Second-order bounds on the π population of C7 in phenazine

Phenazine, C₁₂H₈N₂, has the SMILES c1ccc2nc3ccccc3nc2c1, whose order numbers its heavy atoms. It is held planar, with these (y, z) in Å and their images under y → −y and z → −z: C1 (−0.71, −3.57), C3 (1.42, −2.39), C4 (0.72, −1.14), N5 (1.43, 0). Hydrogens lie on the outer bisectors, with C–H = 1.09 Å. Ĥ is the Coulomb Hamiltonian of 8 of its 14 valence π electrons (86 electrons in all are frozen) in 9 orbitals: π₄² π₅² π₆² π₇² of Hartree–Fock (RHF) in 6-31G, and the lowest 5 of the 7 virtual π combinations closest to the STO-3G space. Its rounded integrals define a finite-basis problem, not the continuum one. Energies are in Eh, with totals counted from E(RHF) = −567.751 Eh. The Fock levels are π₄ −0.437, π₅ −0.355, π₆ −0.328, π₇ −0.292, π₈ 0.086 (20% each on N12 and N5), π₉ 0.177, π₁₀ 0.223, π₁₁ 0.273 (11% each on N12 and N5) and π₁₂ 0.300. Percentages are uncertified weights of orbitals on atoms and, below, of vectors in excitations i → a of the RHF determinant (only the largest are listed).

ψ is the lowest of 1368 ¹Ag states (in D₂h), and A is the π population of C7, the number of electrons in its atomic orbital, averaged over its D₂h images. Operators are projected on these states. Atomic orbitals are the valence STO-3G functions, projected on all valence π orbitals, inactive ones included, and Löwdin-orthogonalized. Enclose ⟨A⟩ in ψ with a width quadratic in the error of the trial states φ: the normalized Møller–Plesset wavefunctions through a given order. A sharp floor under the second level may be used. Bounds are rounded outwards. Widths are taken from the printed bounds; other table entries, intermediate steps and diagnostics use unrounded values.

As exceptions, shares of the width and ratios quoted in the text come from the printed numbers. The bound s on the sine of φ's angle to ψ is rounded up.

The one-electron matrix of A has the rounded eigenvalues 0 (×5), 0.158, 0.162, 0.165, 0.222, and the frozen electrons add 0.301. Filling the unrounded ones from either end with 4 pairs gives A₋ = 0.3 ≤ A ≤ A₊ = 1.72. The second ¹Ag level (33% π₄ → π₈), rounded down, is β = 0.239. A verified Cholesky factorization of Ĥ − β plus a rank-one term proves that only ψ lies below it (this step needs the whole matrix, and is not timed below). Let E and a be the means in φ, r = (Ĥ − E)φ, σ = ‖r‖ and f = (A − a)φ. By Temple and Eckart, the sine of φ's angle to ψ is at most s = σ/√(σ² + (β − E)²).

For x ⊥ φ, subtracting [Ĥ, |x⟩⟨φ| − |φ⟩⟨x|] from A leaves ⟨A⟩ unchanged since ψ is an eigenstate (the hypervirial theorem). In φ, the mean becomes a′ = a − 2⟨r, x⟩ and the spread ρ = ‖f − Kx‖, where K is Ĥ − E projected off φ. Splitting ψ along and across φ then puts ⟨A⟩ between a′ ∓ 2sρ + s²(A∓ − a′ ∓ 2σ‖x‖), and solving Kx ≈ f removes the term linear in s.

Order 4 has E = −0.0651 and σ = 0.01249, so s = 0.01249/√(0.01249² + 0.3041²) ≈ 0.0411. It has a = 0.99083, ‖f‖ = 0.1467 and ⟨r, f⟩ = 9.30×10⁻⁵. On f, K has mean 0.51847 and root mean square 0.53526, so the best multiple is x = (0.51847/0.53526²) f = 1.81 f, with ρ = 0.1467×√(1 − (0.51847/0.53526)²) ≈ 0.0365. With x minimizing ρ among m vectors f, Kf, …:
m | ms | ρ | ‖x‖ | a′ | 2sρ | lower | upper
0 | – | 0.147 | 0 | 0.99083 | 0.0120 | 0.977 | 1.005
1 | 5 | 0.0365 | 0.266 | 0.99049 | 0.00299 | 0.9863 | 0.9948
2 | 13 | 0.0137 | 0.296 | 0.99030 | 0.00112 | 0.9880 | 0.9927
4 | 23 | 0.00397 | 0.305 | 0.99017 | 0.000326 | 0.9886 | 0.9918
8 | 34 | 0.000419 | 0.307 | 0.99012 | 3.44×10⁻⁵ | 0.9889 | 0.9915
16 | 49 | 2.57×10⁻⁶ | 0.307 | 0.99012 | 2.11×10⁻⁷ | 0.9889 | 0.9914

At m = 8 the bounds are 0.99012 − 3.44×10⁻⁵ − 0.00168×(0.690 + 0.0077) and 0.99012 + 3.44×10⁻⁵ + 0.00168×(0.730 + 0.0077). The two terms in ρ are then 2.6% of the width, against 86% at m = 0. The last x is 33% π₄ → π₈, 31% π₄ → π₁₁ and 20% π₇ → π₁₂, and its largest contributions to a′ − a are −0.00012 (π₄ → π₈), −0.00011 (π₇² → π₈²) and −8.3×10⁻⁵ (π₄ → π₁₁).

Diagonalization gives 0.990107, from which these errors are counted. Each row uses the first m within 15% of its best width, and the last column divides its width by 0.00312, the distance from RHF's 0.99323 to the uncertified true 0.99011 (A₋ or A₊ marks a bound no better than that):
φ | dimension | σ | s | error of a | of the last a′ | width at m = 0 | m used | lower | upper | relative width
RHF | 1 | 0.218 | 0.674 | 0.0031 | 5.3×10⁻⁵ | 1.2 | 2 | 0.57 | 1.43 | 280
order 1 | 66 | 0.0849 | 0.278 | 0.0028 | 0.00018 | 0.29 | 4 | 0.92 | 1.06 | 45
order 2 | 717 | 0.0419 | 0.138 | 0.0021 | 8.1×10⁻⁵ | 0.12 | 4 | 0.975 | 1.007 | 10
order 3 | 1322 | 0.0225 | 0.0740 | 0.0013 | 3.6×10⁻⁵ | 0.053 | 8 | 0.9862 | 0.9943 | 2.6
order 4 | 1368 | 0.0125 | 0.0411 | 0.00072 | 1.4×10⁻⁵ | 0.028 | 8 | 0.9889 | 0.9915 | 0.83
order 6 | 1368 | 0.00394 | 0.0130 | 0.00022 | 1.6×10⁻⁶ | 0.0079 | 8 | 0.98998 | 0.99025 | 0.087
order 8 | 1368 | 0.00122 | 0.00400 | 5.8×10⁻⁵ | 1.4×10⁻⁷ | 0.0025 | 16 | 0.990095 | 0.990119 | 0.0077

From order 1 to order 8, s falls 70-fold, the plain width 120-fold and the corrected one 5800-fold. The RHF value, 0.9932298, is first excluded by order 4, and order 8 proves that correlation in this space lowers ⟨A⟩ by 0.003110 to 0.003135. Of the uncertified shift, −0.00312, changes of occupation (chiefly π₅ −0.048, π₆ −0.049, π₇ −0.074, π₈ +0.066 and π₁₀ +0.046) supply −0.00454. The other 0.00142 is off-diagonal, A_pq times the density matrix, with its largest terms from π₈–π₁₁ (2×0.0829×0.0227 ≈ 0.0038), π₄–π₁₁ (2×0.0733×(−0.0167) ≈ −0.0024) and π₇–π₁₂ (2×0.0584×0.0125 ≈ 0.0015).